A dilute two-dimensional Bose gas with four repulsive steps

Spinless bosons fill the plane, with ħ = mass = 1 and a pair potential v(r) that is 36 up to r = 0.1, 25 up to r = 0.5, 9 up to r = 0.9, 1 up to r = 1 and 0 beyond. We bound the ground-state energy per particle, e, in the thermodynamic limit, at the densities n = 0.0005, n = 2×10⁻⁹, n = 5×10⁻¹⁴ and n = 2×10⁻³¹.

Bounds on e are rounded outwards (lower ones down, upper ones up), and the gaps between them come from the printed numbers. Each k² is rounded down.

Solve ∇²f = vf outwards, with I₀(κr) and K₀(κr), κ = √v: κ = 6 gives f′/f = 1.724 at r = 0.1, κ = 5 gives f′/f = 3.835 at r = 0.5, κ = 3 gives f′/f = 2.513 at r = 0.9 and κ = 1 gives f′/f = 1.905 at r = 1. Matching ln(r/a) gives the scattering length a = exp(−1/1.905) = 0.5916. Energies marked * are in units of the dilute limit, 2πn/|ln na²|.

Dyson's lemma. If −∇²f + vf = k²f has f > 0 and f′ ≥ 0 up to R, then integrating along rays in the other particles' Voronoi cells gives H ≥ k²X/2, where X counts the particles with a neighbour within R. The others form a packing, so their share is at most 2/(√3 nR²) (Thue), and e ≥ k²(1 − share)/2.

From above, take such an f with f′(b) just above 0, scaled to 1 from b on. Its product over pairs has e = (n/2)∫g(v − ½∇²ln f) (Jackson–Feenberg). The bracket is nonnegative, and as f ≤ 1 the pair distribution obeys g ≤ f²/(1 − h)², with h = n∫(1 − f²). So e ≤ e₂/(1 − h)², where e₂ = (n/2)∫(f′² + vf²).

Quantity | n = 0.0005 | n = 2×10⁻⁹ | n = 5×10⁻¹⁴ | n = 2×10⁻³¹
na² | 0.000175 | 7.00×10⁻¹⁰ | 1.75×10⁻¹⁴ | 7.00×10⁻³²
R | 64 | 34000 | 6.7×10⁶ | 3.4×10¹⁵
k² | 0.000122 | 1.69×10⁻¹⁰ | 2.87×10⁻¹⁵ | 4.86×10⁻³³
packed share | 0.564 | 0.4994 | 0.5145 | 0.499
e* ≥ | 0.0732 | 0.0709 | 0.0702 | 0.0694
b | 20 | 10000 | 2×10⁶ | 8×10¹⁴
h | 0.09297 | 0.03303 | 0.02127 | 0.00581
e₂* | 1.30485 | 1.10934 | 1.07055 | 1.0368
e* ≤ | 1.5861 | 1.1865 | 1.1176 | 1.0490

Cells (Lieb–Yngvason). In Neumann cells of side ℓ, keep a share η of the kinetic energy, with gap Δ = ηπ²/(2ℓ²), and turn the rest into UX, with U = (1 − η)k²/2. In the constant state |0⟩ of p particles, let q be the chance that a pair is within R, and q₀ ≤ 1 its value without walls. Then ⟨X⟩ ≥ x = p(q/q₀)(1 − (1 − q₀)^(p−1)), and counting pairs gives ⟨X²⟩/⟨X⟩ ≤ w = min(p, p(p − 1)q[2 + (p − 2)(4q₀ + (p − 3)q)]/x). Since X ≥ X|0⟩⟨0|X/⟨X⟩, the cell's energy Eₚ is at least the smaller root of E² − (Δ + Uw)E + ΔUx, and E₁ = 0. If Eₚ ≥ μp − c up to a p at which Eₚ ≥ μp, superadditivity extends that to all p, and e ≥ μ − c/(nℓ²). The tables show a few p, and their x, w and Eₚ* use unrounded inputs.

n = 0.0005: ℓ = 62, R = 22, k² = 0.00141 and η = 0.61 give Δ* = 2.16, U* = 0.757 and q = 0.2843. Take μ* = 0.2104.
p | 2 | 3 | 4
x | 0.5687 | 1.369 | 2.240
w | 2.000 | 3.000 | 4.000
Eₚ* | 0.2733 | 0.5809 | 0.8423
Eₚ* − μ*p | −0.1475 | −0.0503 | 0.0007
The worst of all p ≤ 4 is p = 1, so e* ≥ 0.2104 − 0.2104/1.922, which certifies 0.100.

n = 2×10⁻⁹: ℓ = 33000, R = 10000, k² = 2.22×10⁻⁹ and η = 0.51 give Δ* = 3.88, U* = 0.912 and q = 0.2185. Take μ* = 0.2869.
p | 2 | 4 | 6
x | 0.4370 | 1.938 | 3.716
w | 2.000 | 4.000 | 6.000
Eₚ* | 0.2854 | 1.060 | 1.723
Eₚ* − μ*p | −0.2884 | −0.0876 | 0.0016
The worst of all p ≤ 6 is p = 2, so e* ≥ 0.2869 − 0.2884/2.178, which certifies 0.154.

n = 5×10⁻¹⁴: ℓ = 6.3×10⁶, R = 2×10⁶, k² = 3.49×10⁻¹⁴ and η = 0.41 give Δ* = 5.14, U* = 1.04 and q = 0.2364. Take μ* = 0.3700.
p | 2 | 4 | 6
x | 0.4727 | 2.033 | 3.812
w | 2.000 | 4.000 | 6.000
Eₚ* | 0.3684 | 1.369 | 2.224
Eₚ* − μ*p | −0.3716 | −0.111 | 0.004
The worst of all p ≤ 6 is p = 2, so e* ≥ 0.3700 − 0.3716/1.9845, which certifies 0.182.

n = 2×10⁻³¹: ℓ = 3.2×10¹⁵, R = 1.1×10¹⁵, k² = 4.8×10⁻³² and η = 0.25 give Δ* = 6.88, U* = 1.03 and q = 0.2699. Take μ* = 0.4470.
p | 2 | 4 | 6
x | 0.5398 | 2.185 | 3.933
w | 2.000 | 4.000 | 6.000
Eₚ* | 0.4497 | 1.655 | 2.683
Eₚ* − μ*p | −0.4443 | −0.133 | 0.001
The worst of all p ≤ 6 is p = 1, so e* ≥ 0.4470 − 0.447/2.048, which certifies 0.228.

Result | n = 0.0005 | n = 2×10⁻⁹ | n = 5×10⁻¹⁴ | n = 2×10⁻³¹
e* ≥, cells reoptimized for Temple's Ux(Δ − Uw)/(Δ − Ux) | 0.0797 | 0.119 | 0.148 | 0.209
best gap/upper bound | 94% | 87% | 84% | 78%